Certified correlations of the spin-½ Heisenberg J₁–J₂ chain

Each site n ∈ ℤ has a spin Sₙ of length ½ (ħ = 1), and

H = Σₙ [Sₙ·Sₙ₊₁ + Sₙ·Sₙ₊₂].

Bound the mean of O = Sₙ·Sₙ₊₄, averaged over n, in every ground state, and then other correlations.

Bounds, including those on probabilities, are rounded outwards (lower ones down, upper ones up). Widths and probabilities come from the printed bounds.

The spectrum of O runs from −0.75 to 0.25. A matrix-product state of bond dimension χ = 48 has energy at most U = −0.4862 per site. A ground state of H is a trial state for H + tΣₙO, so if that operator's energy is at least L(t), then t⟨O⟩ ≥ L(t) − U.

For t = 0.5, that operator is the sum of the translates of

K = 0.285 S₁·S₂ + 0.215 S₂·S₃ + 0.215 S₃·S₄ + 0.285 S₄·S₅ + 0.415 S₁·S₃ + 0.17 S₂·S₄ + 0.415 S₃·S₅ + 0.5 S₁·S₅.

The sectors of K begin at −0.6391 for total spin ½, −0.268 for 3/2 and 0.625 for 5/2. So ⟨O⟩ ≥ (−0.640 + 0.4862)/0.5 ≥ −0.308.

Averaged over translations, any state's density matrix on S₁…S₉ has equal marginals on its first and last eight spins. Minimizing the energy over all such matrices, at round values of t picked with hindsight from the optimization below, gives:

t | L(t) | ⟨O⟩
−1 | −0.704 | ≤ 0.218
−0.5 | −0.591 | ≤ 0.210
−0.2 | −0.5291 | ≤ 0.215
0.1 | −0.4962 | ≥ −0.100
0.2 | −0.4918 | ≥ −0.028
0.5 | −0.520 | ≥ −0.068

With t optimized for each side, and shown rounded, the interval closes as follows. Each row rests on separate certificates, which are not printed. At infinite t, H drops out, which leaves a bound on O alone, such as an end of its spectrum. Widths are fractions of the operator's spectral range.

cluster | L(0) | best t (lower, upper) | ⟨O⟩ | width | time
S₁…S₅ | −0.539 | 0.404, −∞ | −0.285 to 0.25 | 54% | 0.04 s
S₁…S₆ | −0.533 | 0.5395, −∞ | −0.276 to 0.25 | 53% | 0.05 s
S₁…S₇ | −0.517 | 0.246, −∞ | −0.030 to 0.25 | 28% | 0.07 s
S₁…S₈ | −0.517 | 0.247, −∞ | −0.030 to 0.25 | 28% | 0.1 s
S₁…S₉ | −0.502 | 0.296, −0.37 | −0.007 to 0.209 | 22% | 0.7 s

Without any U, S₁…S₉ allows −0.501 to 0.25; with U = −0.24999 (χ = 1), −0.430 to 0.25; with U = −0.4 (χ = 2), −0.240 to 0.25; with U = −0.468 (χ = 4), −0.067 to 0.235; with U = −0.4842 (χ = 8), −0.013 to 0.214.

The same method bounds other means. The last two columns, from the density matrix that gives L(0) and from the trial state, are uncertified.

operator | spectral range | proved on S₁…S₉ | width | at L(0) | trial state
Sₙ·Sₙ₊₁ | 1 | −0.210 to −0.031 | 18% | −0.155 | −0.129
Sₙ·Sₙ₊₂ | 1 | −0.455 to −0.276 | 18% | −0.346 | −0.358
Sₙ·Sₙ₊₃ | 1 | 0.019 to 0.196 | 18% | 0.160 | 0.101
Sₙ·Sₙ₊₄ | 1 | −0.007 to 0.209 | 22% | 0.050 | 0.105
Sₙ·Sₙ₊₅ | 1 | −0.301 to 0.014 | 32% | −0.168 | −0.081
Sₙ·Sₙ₊₆ | 1 | −0.257 to 0.111 | 37% | 0.050 | −0.052
Sₙ·Sₙ₊₇ | 1 | −0.104 to 0.224 | 33% | 0.160 | 0.052

These averages over n have consequences. The spins Sₙ and Sₙ₊₂ are entangled for at least some n, as −0.276 < −0.25, the limit for separable states, and form a singlet with mean probability 52.6 to 70.5%. The signs of ⟨Sₙ·Sₙ₊₄⟩, ⟨Sₙ·Sₙ₊₅⟩, ⟨Sₙ·Sₙ₊₆⟩ and ⟨Sₙ·Sₙ₊₇⟩ stay open.